The anatomy of a DQG certificate for the aminoxyl radical (H₂NO), (11e, 9o)

The model geometry is Cs, with these bond lengths in Å: N–O 1.26; each N–H 1.02. Angles: H1–N–H2 118°, H1–N–O 120°. H is the Coulomb Hamiltonian of 11 electrons in the 9 natural orbitals of a ²A′ CASSCF/STO-3G solution, with 3 inner orbitals (3 a′) kept full. This finite model is defined by its integrals in double precision, and its lower bounds say nothing about the continuum.

Orbitals (Cs labels; main atomic weights):
1 (a″): O 2p
2 (a′): σ(N–O, N–H); N 2s 55%, H 1s 27%
3 (a′): π(N–O); N 2p 72%, O 2p 24%
4 (a″): σ(N–H); N 2p 54%, H 1s 44%
5 (a′): σ(N–O); N 2p 46%, O 2p 44%
6 (a′): π*(N–O); O 2p 74%, N 2p 25%
7 (a′): σ*(N–O); O 2p 37%, N 2s 30%, N 2p 16%
8 (a″): σ*(N–H); H 1s 55%, N 2p 41%
9 (a′): σ*(N–O, N–H); H 1s 51%, N 2p 32%

The determinant Φ with occupations |222221000⟩ and unpaired spins up lies at −128.6654 hartree. E is H's lowest doublet eigenvalue, in millihartree (mEh) from there, and −E will be called the correlation energy. Which spin and symmetry blocks of the D, Q and G conditions carry the lower bound, and which squares hold its slack?

Energy bounds are rounded outwards (lower ones down, upper ones up). The gaps and percentages that follow come from the printed numbers, except the channels' shares in Φ and Ψ, which are rounded to add up to 100%.

⟨H⟩ is linear in the one- and two-electron density matrices (the moments), so its minimum under conditions that every state obeys is a lower bound, here certified in interval arithmetic. The minimizing moments are called the optimum. With annihilators a, occupations n = a†a and their total N, ⟨B†B⟩ ≥ 0 for any linear combination B of monomials aa (D), a†a† (Q) or a†a (G). For aaa (T1) or a†aa (T2), the three-electron terms cancel in ⟨B†B + BB†⟩ ≥ 0. T2′ is ⟨B†B + CC†⟩ ≥ 0, where C is of type a†aa and B adds single annihilators to it. The moments are averaged over the doublet (Φ's and Ψ's below, too), and obey the sum rules ⟨S²⟩ = 3/4 and ⟨X(N − 11)⟩ = 0 for X = 1 or a†a. So the 11 electrons form 35/2 singlet and 75/2 triplet pairs, and the 7 holes 15/2 and 27/2. The singlet operators are P(p,q) = (a_p↑a_q↓ + a_q↑a_p↓)/√2, P(p,p) = a_p↑a_p↓ and C(p,q) = (a†_p↑a_q↑ + a†_p↓a_q↓)/√2, and the triplets are represented by R(p,q) = a_p↑a_q↑ and M(p,q) = a†_p↑a_q↓. Each condition thus splits into a singlet and a triplet channel, which are matrices with a row for each operator.

Full CI (3,048 ²A′ functions) gives a state Ψ with the leading weights |222221000⟩ 0.952, |221212100⟩ 0.0079, |222021020⟩ 0.0043, |222201200⟩ 0.0039, |121222010⟩ 0.0031, |222111011⟩ 0.0028 and occupations 1.992, 1.986, 1.980, 1.976, 1.969, 1.016, 0.033, 0.025, 0.023. Ψ proves E ≤ −91.428 and is numerically exact, so a lower bound's gap to that is its own slack. DQG gives E ≥ −120.6 in 0.6 s, a gap of 29.172 mEh, or 32% of the correlation energy.

The multipliers found write H − L = Σ w B†B, with L the bound and w ≥ 0 in mEh, up to the sum rules and the spin average. So in Φ the squares add up to −L = 120.6 mEh. These are the largest, with the leading terms of each normalized B (all such details are uncertified).
block | terms of B that annihilate Φ | its other terms | w | ⟨B†B⟩ in Φ | product
G singlet A′ | 0.55 C(5,7) − 0.35 C(3,6) + 0.26 C(5,9) + … | −0.24 C(1,1) + 0.20 C(4,4) − 0.17 C(6,6) − 0.14 C(6,3) + 0.13 C(2,2) + … | 1755 | 0.026 | 45.6
G singlet A′ | 0.60 C(4,8) − 0.34 C(2,7) + 0.34 C(2,9) + … | −0.18 C(4,4) + 0.12 C(5,5) + 0.10 C(8,4) + 0.06 C(9,5) + 0.05 C(1,1) + … | 846 | 0.019 | 16.1
G triplet A′ | 0.56 M(4,8) − 0.42 M(2,7) + 0.39 M(2,9) + … | −0.08 M(8,4) − 0.05 M(9,5) + 0.05 M(6,3) − 0.03 M(6,6) − 0.02 M(9,2) + … | 716 | 0.012 | 8.59
Q singlet A′ | 0.65 P†(2,2) + 0.38 P†(3,3) + 0.35 P†(5,5) + … | 0.07 P†(9,9) + 0.07 P†(7,7) + 0.06 P†(8,8) + 0.02 P†(7,9) − 0.01 P†(6,9) + … | 475 | 0.015 | 7.13
That is 64% of the sum.

In Ψ they add up to the gap, and the bound would be exact if every B annihilated Ψ. These are the largest there.
block | terms of B that annihilate Φ | its other terms | w | ⟨B†B⟩ in Ψ | product
G singlet A′ | 0.55 C(5,7) − 0.35 C(3,6) + 0.26 C(5,9) + … | −0.24 C(1,1) + 0.20 C(4,4) − 0.17 C(6,6) − 0.14 C(6,3) + 0.13 C(2,2) + … | 1755 | 0.0013 | 2.28
G singlet A″ | 0.49 C(2,4) − 0.48 C(7,8) − 0.38 C(4,9) + … | −0.04 C(9,4) − 0.02 C(8,5) + 0.01 C(8,2) + … | 722 | 0.0026 | 1.88
G singlet A′ | 0.72 C(3,7) + 0.45 C(2,6) − 0.22 C(5,9) + … | 0.07 C(6,2) − 0.06 C(2,2) + 0.06 C(7,3) + 0.05 C(3,3) − 0.05 C(7,6) + … | 270 | 0.0057 | 1.54
G singlet A′ | 0.60 C(4,8) − 0.34 C(2,7) + 0.34 C(2,9) + … | −0.18 C(4,4) + 0.12 C(5,5) + 0.10 C(8,4) + 0.06 C(9,5) + 0.05 C(1,1) + … | 846 | 0.0016 | 1.35
That is 24% of the sum.

Each channel's share of those two sums, over all its squares before rounding, and the bound without it:
channel | rows | in Φ | in Ψ | E ≥ without it | factor on the gap
D singlet | 45 | 6% | 3% | −123.4 | ×1.10
D triplet | 36 | < 1% | < 1% | −120.6 | ×1.00
Q singlet | 45 | 16% | 17% | −155.3 | ×2.19
Q triplet | 36 | < 1% | 11% | −125.4 | ×1.16
G singlet | 81 | 63% | 52% | −738 | ×22.2
G triplet | 81 | 15% | 17% | −132.3 | ×1.40

Without the G singlet, the optimum violates G, for example on orbitals 1 [O 2p] and 3 [π(N–O)]. For B = a†₃↑a₁↑, B†B = n₁↑(1−n₃↑) = n₁↑ − n₁↑n₃↑ has the mean 0.009 in Ψ, but −0.040 in that optimum.

Without the Q singlet, the optimum violates Q, for example on orbital 6 [π*(N–O)]. For B = a†₆↑a†₆↓, B†B = (1−n₆↑)(1−n₆↓) = 1 − n₆↑ − n₆↓ + n₆↑n₆↓ has the mean 0.001 in Ψ, but −0.052 in that optimum.

Without the G triplet, the optimum violates G, for example on orbital 7 [σ*(N–O)]. For B = a†₇↑a₇↓, B†B = (1−n₇↑)n₇↓ = n₇↓ − n₇↑n₇↓ has the mean 0.009 in Ψ, but −0.003 in that optimum.

Without the Q triplet, the optimum violates Q, for example on orbitals 3 [π(N–O)] and 6 [π*(N–O)]. For B = a†₃↑a†₆↑, B†B = (1−n₃↑)(1−n₆↑) = 1 − n₃↑ − n₆↑ + n₃↑n₆↑ has the mean 0.001 in Ψ, but −0.004 in that optimum.

Without the D singlet, the optimum violates D, for example on orbitals 6 [π*(N–O)] and 7 [σ*(N–O)]. Take B₁ = a₆↓a₆↑ and B₂ = a₇↓a₇↑.
rounded mean of | Ψ | optimum
B₁†B₁ = n₆↑n₆↓ | 0.016 | 0.037
B₂†B₂ = n₇↑n₇↓ | 0.007 | 0.014
B₁†B₂ = a†₆↑a†₆↓a₇↓a₇↑ | 0.000 | −0.041
In the last column the cross term's size exceeds the Cauchy–Schwarz limit √(0.037×0.014) = 0.023. For B = B₁ + B₂, ⟨B†B⟩ = 0.037 + 0.014 − 2×0.041 = −0.031, against 0.023 in Ψ.

Dropping a single symmetry block of G gives these lower bounds, and factors on the gap.
symmetry | rows | singlet | triplet
A′ | 45 | −729 (×21.9) | −131.6 (×1.38)
A″ | 36 | −128.7 (×1.28) | −121.5 (×1.03)

Adding three-index channels to DQG, one at a time:
added | rows | E ≥ | gap closed | seconds
T1 doublet | 240 | −107.46 | 45% | 1.1
T1 quartet | 84 | −118.0 | 8.9% | 0.6
T2′ doublet | 738 | −92.488 | 96% | 9.7
T2′ quartet | 324 | −105.51 | 52% | 1.4
all four | 1386 | −92.488 | 96% | 13